Bounds without integrals for an oscillator with a non-polynomial term in three dimensions

(a) A particle in three dimensions has H = −∇² + V with V = 2r² − 6/(1 + r²) + 4/(1 + r²)² (ħ²/2m = 1). E₀ is its lowest energy with angular momentum ℓ = 1. Enclose E₀ between the extremes of local energies.
(b) As in (a), with V = 2r² − 6/(1 + r²) + 6/(1 + r²)².
(c) As in (a), with V = 2r² − 6/(1 + r²) + 16/(1 + r²)².

Bounds are rounded outwards (lower ones down, upper ones up). Gaps and percentages come from the rounded numbers as printed.

(a) Writing ψ = rYf(r), with Y a spherical harmonic, makes f a radial function in 5 dimensions, with ∇²f = f″ + 4f′/r and weight r⁴. Put y = 1/(1 + r²) ∈ (0, 1], so that y′ = −2ry², r² = 1/y − 1 and V = 2/y − 2 − 6y + 4y².

The positive function φ = exp(−∫W dr) has the local energy U = Hφ/φ = V + div W − W², where div W = W′ + 4W/r. Barta's inequality gives E₀ ≥ inf U. If φ has finite energy, its energy is an average of U, so E₀ ≤ sup U too.

With W = r(a + by), U = (2 − a²)/y + a² − 2ab + 5a − 2 + (2ab − b² + 3b − 6)y + (b² + 2b + 4)y², and inf U is largest near a = 1.41 and b = 0.322. For W = r(7/5 + 2y/5),
  div W = 7 + 6y/5 + 4y²/5 and W² = 49/(25y) − 21/25 − 24y/25 − 4y²/25
  U = 1/(25y) + 146/25 − 96y/25 + 124y²/25
  y(U − 519/100) = 1/25 + 13y/20 − 96y²/25 + 124y³/25 = (y − 5/12)²(479/2400 + 124y/25) + (3/32)(y − 43/180)² ≥ 0
so E₀ ≥ 519/100 = 5.19.

The same form can make sup U small instead. For W = r(8/5 − y/8),
  div W = 8 − 3y/8 − y²/4 and W² = 64/(25y) − 74/25 + 133y/320 − y²/64
  U = −14/(25y) + 224/25 − 2173y/320 + 241y²/64
  y(273/50 − U) = 14/25 − 7y/2 + 2173y²/320 − 241y³/64 = (y − 3/8)²(5077/1280 − 241y/64) + 911/409600 + 89y/20480 ≥ 0
so E₀ ≤ 273/50 = 5.46. Here W → ∞ as r → ∞, so φ decays.

So 5.190 ≤ E₀ ≤ 5.460, a gap of 3.7% of the height above the bottom of the well (7.34). Numerically (uncertified) E₀ ≈ 5.3378. On the same scale the lower bound misses it by 2.0%, and the upper by 1.7%.

(b) Put y = 1/(1 + r²) ∈ (0, 1], so that y′ = −2ry², r² = 1/y − 1 and V = 2/y − 2 − 6y + 6y².

With W = ar, U = (2 − a²)/y + a² + 5a − 2 − 6y + 6y², and inf U is largest near a = 1.41. For W = 141r/100,
  div W = 141/20 and W² = 19881/(10000y) − 19881/10000
  U = 119/(10000y) + 70381/10000 − 6y + 6y²
  y(U − 111/20) = 119/10000 + 14881y/10000 − 6y² + 6y³ = 6y(y − 1/2)² + (119/10000)(1 − y) ≥ 0
so E₀ ≥ 111/20 = 5.55.

The same form can make sup U small instead. For W = 17r/12,
  div W = 85/12 and W² = 289/(144y) − 289/144
  U = −1/(144y) + 1021/144 − 6y + 6y²
  y(57/8 − U) = 1/144 + 5y/144 + 6y² − 6y³ = 6y²(1 − y) + 5y/144 + 1/144 ≥ 0
so E₀ ≤ 57/8 < 7.13. Here W → ∞ as r → ∞, so φ decays.

So 5.55 ≤ E₀ ≤ 7.13, a gap of 25% of the height above the bottom of the well (6.22). Numerically (uncertified) E₀ ≈ 5.753. On the same scale the lower bound misses it by 3.3%, and the upper by 22%.

(c) Put y = 1/(1 + r²) ∈ (0, 1], so that y′ = −2ry², r² = 1/y − 1 and V = 2/y − 2 − 6y + 16y².

With W = r(a + by²), U = (2 − a²)/y + a² + 5a − 2 − (2ab + 6)y + (2ab + b + 16)y² + (4b − b²)y³ + b²y⁴, and inf U is largest near a = 1.35 and b = −1.86. For W = r(4/3 − 11y²/6),
  div W = 20/3 − 11y²/6 − 22y³/3 and W² = 16/(9y) − 16/9 − 44y/9 + 44y²/9 + 121y³/36 − 121y⁴/36
  U = 2/(9y) + 58/9 − 10y/9 + 167y²/18 − 385y³/36 + 121y⁴/36
  y(U − 89/12) = 2/9 − 35y/36 − 10y²/9 + 167y³/18 − 385y⁴/36 + 121y⁵/36 = (y − 1/3)²[(1 − y)[y(275/54 − 121y/36) + 197/108] + 1/6] + (4/243)(y − 1/4)² ≥ 0
so E₀ ≥ 89/12 > 7.416.

The same form can make sup U small instead. For W = r(17/12 − 5y²/2),
  div W = 85/12 − 5y²/2 − 10y³ and W² = 289/(144y) − 289/144 − 85y/12 + 85y²/12 + 25y³/4 − 25y⁴/4
  U = −1/(144y) + 1021/144 + 13y/12 + 77y²/12 − 65y³/4 + 25y⁴/4
  y(307/40 − U) = 1/144 + 421y/720 − 13y²/12 − 77y³/12 + 65y⁴/4 − 25y⁵/4 = y(y − 2/5)²[y(45/4 − 25y/4) + 182/51] + (1/68)y(y − 29/30)² + 1/144 ≥ 0
so E₀ ≤ 307/40 = 7.675. Here W → ∞ as r → ∞, so φ decays.

So 7.416 ≤ E₀ ≤ 7.675, a gap of 5.7% of the height above the bottom of the well (4.54). Numerically (uncertified) E₀ ≈ 7.5125. On the same scale the lower bound misses it by 2.1%, and the upper by 3.6%.